The three lowest ¹D° levels of Li⁺, with the repulsion screened at κ = 0.6

Two electrons move in continuous space around a fixed nucleus of charge 3. In atomic units,
H = p₁²/2 + p₂²/2 − 3/r₁ − 3/r₂ + exp(−0.6r₁₂)/r₁₂.
The ¹D° sector has L = 2, odd parity and symmetry in the positions of 1 and 2. It has no s orbitals, so its continuum starts at E∞ = −1.125, the 2p energy of Li²⁺. Enclose its lowest levels E₁ ≤ E₂ ≤ E₃, relative to the binding energies Bₖ = E∞ − Eₖ, taking the bound on E₄ from a homotopy.

Bounds and the final ranges are rounded outwards (lower ends down, upper ends up), but Ritz values along the path to the nearest. Gaps, shortfalls and margins come from the printed numbers, unless stated otherwise.

The start. Dropping exp(−0.6r₁₂)/r₁₂ leaves the hydrogenic H(0), whose lowest ¹D° levels are at least −1.6250 (2p3d), −1.4063 (2p4d), −1.3050 (2p5d), −1.2500 (2p6d), −1.2169 (2p7d), −1.1954 (2p8d), −1.1806 (2p9d), −1.1700 (2p10d), −1.1622 (2p11d) and −1.1563 (2p12d).

The homotopy. H(t) = H(0) + t × exp(−0.6r₁₂)/r₁₂ increases with t, so a lower bound on a level holds for all later t. Each step picks a t at which level j is still under the known bound ρ on level j + 1, and bounds level j by Temple's inequality, Eⱼ ≥ ⟨H⟩ − σ²/(ρ − ⟨H⟩), for a function of 170 terms with variance σ². It starts from H(0)'s level 5, and rounds each bound down:
t | known | ⟨H(t)⟩ | σ² | new
1 | E₅ ≥ −1.2169 | −1.24648 | 2.34e-7 | E₄ ≥ −1.2465
So the index falls from 5 to 4, and that level's Ritz value at t = 1 is −1.2465.

The lowest Ritz values along the path, in the homotopy's space of 170 terms:
t | E₁ | E₂ | E₃ | E₄
0 | −1.6250 | −1.4063 | −1.3050 | −1.2500
0.25 | −1.6146 | −1.4028 | −1.3034 | −1.2491
0.5 | −1.6047 | −1.3994 | −1.3018 | −1.2482
0.75 | −1.5953 | −1.3962 | −1.3002 | −1.2473
1 | −1.5863 | −1.3931 | −1.2987 | −1.2465

Temple and Lehmann. Take the bound on E₄ as ρ = −1.2465. No level lies between E₃ and ρ, so (H − E₃)(H + 1.2465) ≥ 0. Any ψ with ⟨H⟩ < −1.2465 and variance σ² then gives E₃ ≥ ⟨H⟩ − σ²/(−1.2465 − ⟨H⟩). Temple's bound uses the third Rayleigh–Ritz function, and Lehmann's the function that maximizes the right-hand side, among
ψ = [Aw₂P(Ω) + Aw₁P(Ω − 2)] exp(−1.5r₁ − 0.52r₂) + Aw₂P(Ω − 2) exp(−2.2r₁ − 2.2r₂) + (1 ↔ 2),
where wⱼ = xⱼ + iyⱼ, A = w₁z₂ − z₁w₂, and each P(n) is any polynomial of degree n in r₁, r₂, r₁₂ (absent for n < 0). The table gives the Ritz upper bound, that function's variance, the two lower bounds, and the gap from Lehmann to Ritz.
Ω | terms | Ritz | σ² | Temple | Lehmann | gap/B₃ | seconds
1 | 4 | −0.71 | 0.206 | – | – | – | 0.07
2 | 12 | −1.2956 | 5.52e-4 | −1.307 | −1.3021 | 0.037 | 0.2
3 | 28 | −1.2986 | 1.21e-4 | −1.3010 | −1.3002 | 0.0092 | 0.4
4 | 55 | −1.298729 | 4.24e-5 | −1.29955 | −1.298794 | 3.7e-4 | 0.8
5 | 96 | −1.298736 | 7.66e-6 | −1.29889 | −1.298758 | 1.3e-4 | 2
6 | 154 | −1.2987375 | 9.31e-7 | −1.298756 | −1.2987441 | 3.8e-5 | 4
Up to Ω = 1 the Ritz value exceeds −1.2465, so no lower bound is given. Interval arithmetic certifies −1.2987441 ≤ E₃ ≤ −1.2987375, and the upper bound gives the scale B₃ ≈ 0.1737.

A certificate of 10 terms:
ψ = (1 − 0.377r₂ + 0.012r₁₂ + 0.0308r₂² − 0.00293r₂r₁₂ + 0.0000806r₂r₁₂²) Aw₂ exp(−1.5r₁ − 0.52r₂) + (−0.0187 + 0.00233r₂) Aw₁ exp(−1.5r₁ − 0.52r₂) + (−0.387r₂ + 0.352r₁₂) Aw₂ exp(−2.2r₁ − 2.2r₂) + (1 ↔ 2)
has ⟨H⟩ ≈ −1.29551 and σ² ≈ 2.52e-4. Subtracting 2.52e-4/0.04901 gives E₃ ≥ −1.3007, which is 0.011 B₃ short of the upper bound. Refitting without each term in turn, with unrounded coefficients, multiplies the shortfall by 31, 38, 1.2, 44, 1.2, 1.2, 1.1, 1.1, 1.2, 1.3.

What mattered for E₃. With the space at Ω = 5 restricted in one way at a time, the unrounded bounds lie this far from the unrounded Ritz value at Ω = 6, in units of B₃:
restriction | terms | Ritz above | Lehmann below
full space | 96 | 6.1e-6 | 1.1e-4
without exp(−2.2r₁ − 2.2r₂) | 76 | 2.0e-4 | 1.6e-4
no r₁₂ in P | 41 | 3.7e-4 | 2.6e-4
even powers of r₁₂ in P | 60 | 7.9e-5 | 2.3e-4
P linear in r₁₂ | 68 | 1.7e-5 | 1.7e-4
P quadratic in r₁₂ | 84 | 6.9e-6 | 1.2e-4
only the factor Aw₂ | 76 | 9.4e-6 | 1.2e-4

Level 2. The lower bound on E₃, rounded down, now serves as ρ = −1.2988, with
ψ = [Aw₂P(Ω) + Aw₁P(Ω − 2)] exp(−1.5r₁ − 0.85r₂) + Aw₂P(Ω − 2) exp(−2.2r₁ − 2.2r₂) + (1 ↔ 2).
Ω | terms | Ritz | σ² | Temple | Lehmann | gap/B₂ | seconds
1 | 4 | −1.37 | 0.00948 | −1.51 | −1.50 | 0.48 | 0.06
2 | 12 | −1.3924 | 6.48e-4 | −1.3994 | −1.3953 | 0.011 | 0.2
3 | 28 | −1.39306 | 4.88e-5 | −1.39358 | −1.39331 | 9.3e-4 | 0.4
4 | 55 | −1.3930788 | 5.22e-6 | −1.393135 | −1.393117 | 1.4e-4 | 0.7
5 | 96 | −1.3930797 | 5.95e-7 | −1.3930861 | −1.3930843 | 1.7e-5 | 2
6 | 154 | −1.393079837 | 6.29e-8 | −1.39308051 | −1.39308032 | 1.8e-6 | 4
So −1.39308032 ≤ E₂ ≤ −1.393079837, and the upper bound gives the scale B₂ ≈ 0.2681.

A certificate of 9 terms:
ψ = (1 − 0.14r₂ + 0.11r₁₂ − 0.0025r₁r₂ − 0.023r₂r₁₂ + 0.0026r₁r₁₂ − 0.0072r₁₂² − 0.0055r₂³ + 0.0014r₂r₁₂²) Aw₂ exp(−1.5r₁ − 0.85r₂) + (1 ↔ 2)
has ⟨H⟩ ≈ −1.393006 and σ² ≈ 5.80e-5. Subtracting 5.80e-5/0.094206 gives E₂ ≥ −1.39363, which is 0.0021 B₂ short of the upper bound. Refitted without each term in turn, the shortfall grows by factors of 59, 10, 7.8, 1.1, 3.6, 1.1, 2.1, 50, 2.8.

Uncertified moments of three trial functions for E₂, where a cusp is the mean logarithmic slope of ψ/A at contact:
function | Ritz, Ω = 2 | Lehmann, Ω = 2 | Ritz, Ω = 6
⟨r₁⟩ = ⟨r₂⟩ | 4.385 | 4.279 | 4.512
⟨r₁₂⟩ | 7.375 | 7.179 | 7.617
⟨1/r₁₂⟩ | 0.1643 | 0.1703 | 0.1599
cusp in r₁ (Kato's value: −1.5) | −1.511 | −1.501 | −1.500

Level 1. The lower bound on E₂, rounded down, now serves as ρ = −1.394, with
ψ = [Aw₂P(Ω) + Aw₁P(Ω − 2)] exp(−1.5r₁ − 1.1r₂) + Aw₂P(Ω − 2) exp(−2.2r₁ − 2.2r₂) + (1 ↔ 2).
Ω | terms | Ritz | σ² | Temple | Lehmann | gap/B₁ | seconds
0 | 1 | −1.569 | 0.00963 | −1.625 | −1.625 | 0.12 | 0.04
1 | 4 | −1.58569 | 7.74e-4 | −1.5898 | −1.5884 | 0.0059 | 0.07
2 | 12 | −1.586315 | 4.99e-5 | −1.58658 | −1.58652 | 4.4e-4 | 0.3
3 | 28 | −1.586326 | 8.47e-6 | −1.586371 | −1.586361 | 7.6e-5 | 0.5
4 | 55 | −1.58632807 | 1.50e-6 | −1.5863359 | −1.5863341 | 1.3e-5 | 0.9
5 | 96 | −1.58632825 | 2.18e-7 | −1.5863294 | −1.58632914 | 1.9e-6 | 2
So −1.58632914 ≤ E₁ ≤ −1.58632825, and the upper bound gives the scale B₁ ≈ 0.4613.

A certificate of 8 terms:
ψ = (1 + 0.038r₁ + 0.1r₁₂ + 0.038r₂² − 0.0064r₁r₂ − 0.0083r₁₂²) Aw₂ exp(−1.5r₁ − 1.1r₂) + (0.21 − 0.04r₂) Aw₁ exp(−1.5r₁ − 1.1r₂) + (1 ↔ 2)
has ⟨H⟩ ≈ −1.586266 and σ² ≈ 9.89e-5. Subtracting 9.89e-5/0.192266 gives E₁ ≥ −1.58679, which is 0.0010 B₁ short of the upper bound. Refitted without each term in turn, the shortfall grows by factors of 30, 1.3, 8.0, 10, 1.1, 2.9, 2.3, 1.9.

Where the slack in E₁ is. By quadrature, each range of the larger distance holds these shares of the Ritz function's probability and variance:
max(r₁, r₂) | probability at Ω = 4 | σ² at Ω = 2 | σ² at Ω = 4
below 0.7 | < 0.1% | 1.9% | 0.2%
0.7 to 2 | 5.5% | 39.3% | 35.4%
2 to 4 | 54.7% | 40.8% | 45.9%
4 to 10 | 39.7% | 17.6% | 18.1%
above 10 | 0.1% | 0.4% | 0.4%

What the starting level buys:
start at t = 0 | steps in t | E₄ ≥ | margin over E₃'s upper bound, in B₃
E₄ ≥ −1.25 | none | −1.25 | 0.28
E₅ ≥ −1.2169 | 1 | −1.2465 | 0.30
E₆ ≥ −1.1954 | 1, 1 | −1.2465 | 0.30
E₇ ≥ −1.1806 | 1, 1, 1 | −1.2465 | 0.30
E₈ ≥ −1.17 | 1, 1, 1, 1 | −1.2465 | 0.30
E₉ ≥ −1.1622 | 1, 1, 1, 1, 1 | −1.2465 | 0.30
E₁₀ ≥ −1.1563 | 1, 1, 1, 1, 1, 1 | −1.2465 | 0.30

What follows. One unit of energy is about 27.211 eV, and the approximate values come from the lower ends. The last 2 columns show how far each lower bound falls short of the best upper one, divided by that level's scale.
k | Bₖ | ≈ Bₖ in eV | H(0) | Lehmann
1 | 0.46132825 to 0.46132914 | 12.6 | 0.084 | 1.9e-6
2 | 0.268079837 to 0.268080320 | 7.29 | 0.049 | 1.8e-6
3 | 0.1737375 to 0.1737441 | 4.73 | 0.036 | 3.8e-5
The fourth ¹D° level is bound by at most 0.13.